Enclosing the natural occupation numbers of SH

SH has a bond of 1.35 Å, with z pointing from S to H. Ĥ is the Coulomb Hamiltonian of 7 electrons (10 more are frozen) in 9 orbitals: 4σ² 5σ² 2π³ of Hartree–Fock (ROHF) in cc-pVTZ, and the 5 virtual combinations with the largest summed exchange integrals with them. Its rounded integrals define a finite-basis problem, not the continuum one. Energies are in mEh, with totals counted from E(ROHF) = −398.099 Eh. The spin-averaged Fock levels are 4σ −937 (82% on S), 5σ −540 (68% on S), 2π −390/−219, 6σ 657, 3π 878/880 and 1δ 888/889. Percentages are uncertified weights of orbitals on atoms and, below, of vectors in excitations i → a of the ROHF determinant (only the largest are listed).

ψ is the lowest of 1512 ²B₂ states (in C₂v), and n₁ ≥ … ≥ n₉ are the eigenvalues of its spin-summed one-electron density matrix. Given sharp floors L under its energy and β under the next level, bound them from the energies E and occupations of trial states φ: configuration interaction truncated by excitation rank. Bounds are rounded outwards. Widths are taken from the printed bounds; other table entries, intermediate steps and diagnostics use unrounded values.

As an exception, sums of occupations come from their rounded bounds. The margin (±) from Weyl's inequality is rounded up.

The second ²B₂ level (89% 5σ → 6σ), rounded down, is β = 657. A verified Cholesky factorization of Ĥ − β plus a rank-one term proves that only ψ lies below it (this step needs the whole matrix, and is not timed below). A converged Temple bound gives L ≈ −77.378. By Eckart, the angle between φ and ψ has sin²θ ≤ (E − L)/(β − L). Half of any orbital's occupation is a probability, sin²α, and no measurement separates two states by more than their angle, so α moves by at most θ. By min–max this holds for each n_k.

CISD lies 2.3783 above L, so θ ≤ arcsin √(2.3783/734.378) ≈ 0.05694. Its n₅ = 0.0177 has α = 0.0942, so ψ's lies between 2 sin²(0.0942 − θ) and 2 sin²(0.0942 + θ), in [0.002, 0.046]. Its n₃ = 1.9761 has α = 1.4613, so ψ's lies between 2 sin²(1.4613 − θ) and 2 sin²(1.4613 + θ), in [1.945, 1.995]. Weyl's inequality with the trace distance gives only n₅ = 0.0177 ± 0.114, which does not even prove it positive. The last column divides by the uncertified true n₅ = 0.0193.
φ | dimension | ms to find φ | E − L | θ ≤ | true θ (uncertified) | n₃ of φ | of ψ | n₅ of φ | of ψ | width/n₅
ROHF | 1 | <0.1 | 77.4 | 0.331 | 0.20 | 2 | [1.789, 2] | 0 | [0, 0.211] | 11
CIS | 12 | 0.2 | 68.6 | 0.311 | 0.18 | 1.9939 | [1.744, 2] | 0.0061 | [0, 0.256] | 13
CISD | 105 | 0.5 | 2.38 | 0.0570 | 0.027 | 1.9761 | [1.945, 1.995] | 0.0177 | [0.002, 0.046] | 2.3
CISDT | 447 | 7 | 1.02 | 0.0374 | 0.016 | 1.9749 | [1.955, 1.989] | 0.0186 | [0.006, 0.036] | 1.6
CISDTQ | 1002 | 68 | 0.0192 | 0.00511 | 0.0019 | 1.9739 | [1.9715, 1.9762] | 0.0193 | [0.0173, 0.0214] | 0.21
CISDTQ5 | 1389 | 200 | 0.00202 | 0.00166 | 0.00056 | 1.9739 | [1.9731, 1.9747] | 0.0193 | [0.0186, 0.0200] | 0.073

With CISDTQ5's θ ≤ 0.00166:
occupation | φ's natural orbital | in φ | α | in ψ
n₁ | 98% 4σ | 1.9854 | 1.4854 | [1.9848, 1.9861]
n₂ | 100% 2π | 1.9762 | 1.4616 | [1.9755, 1.9770]
n₃ | 98% 5σ | 1.9739 | 1.4563 | [1.9731, 1.9747]
n₄ | 100% 2π | 0.9989 | 0.7848 | [0.9955, 1.0022]
n₅ | 100% 6σ | 0.0193 | 0.0985 | [0.0186, 0.0200]
n₆ | 100% 1δ | 0.0125 | 0.0792 | [0.0119, 0.0131]
n₇ | 100% 1δ | 0.0124 | 0.0789 | [0.0119, 0.0130]
n₈ | 100% 3π | 0.0116 | 0.0762 | [0.0111, 0.0122]
n₉ | 100% 3π | 0.0097 | 0.0697 | [0.00923, 0.01016]

The weak occupations, from n₅ on, add up to [0.0627, 0.0685], while 7 less the others gives [0.060, 0.072]. Between 0.02 and 1.98, a common rule for choosing active orbitals, lie n₂ to n₄, and n₅ remains undecided. Lowering L by 0.1 would widen n₅ to [0.0149, 0.0243], by 1 to [0.007, 0.037] and by 10 to [0, 0.091].

Varying S–H, with new orbitals, CISDTQ5 gives:
S–H | E − L | β − L | θ ≤ | n₃ of φ | of ψ | n₅ of φ | of ψ
1.20 Å | 0.00165 | 868 | 0.00138 | 1.9774 (5σ) | [1.9768, 1.9780] | 0.0150 (6σ) | [0.01455, 0.01552]
1.35 Å | 0.00202 | 734 | 0.00166 | 1.9739 (5σ) | [1.9731, 1.9747] | 0.0193 (6σ) | [0.0186, 0.0200]
1.60 Å | 0.00258 | 535 | 0.00220 | 1.9666 (5σ) | [1.9654, 1.9677] | 0.0293 (6σ) | [0.0282, 0.0304]
1.80 Å | 0.00312 | 422 | 0.00272 | 1.9574 (5σ) | [1.9557, 1.9590] | 0.0409 (6σ) | [0.0394, 0.0425]
2.20 Å | 0.00473 | 273 | 0.00417 | 1.9234 (5σ) | [1.9201, 1.9266] | 0.0785 (6σ) | [0.0753, 0.0818]

So n₅ rises at each step from 1.20 Å to 2.20 Å.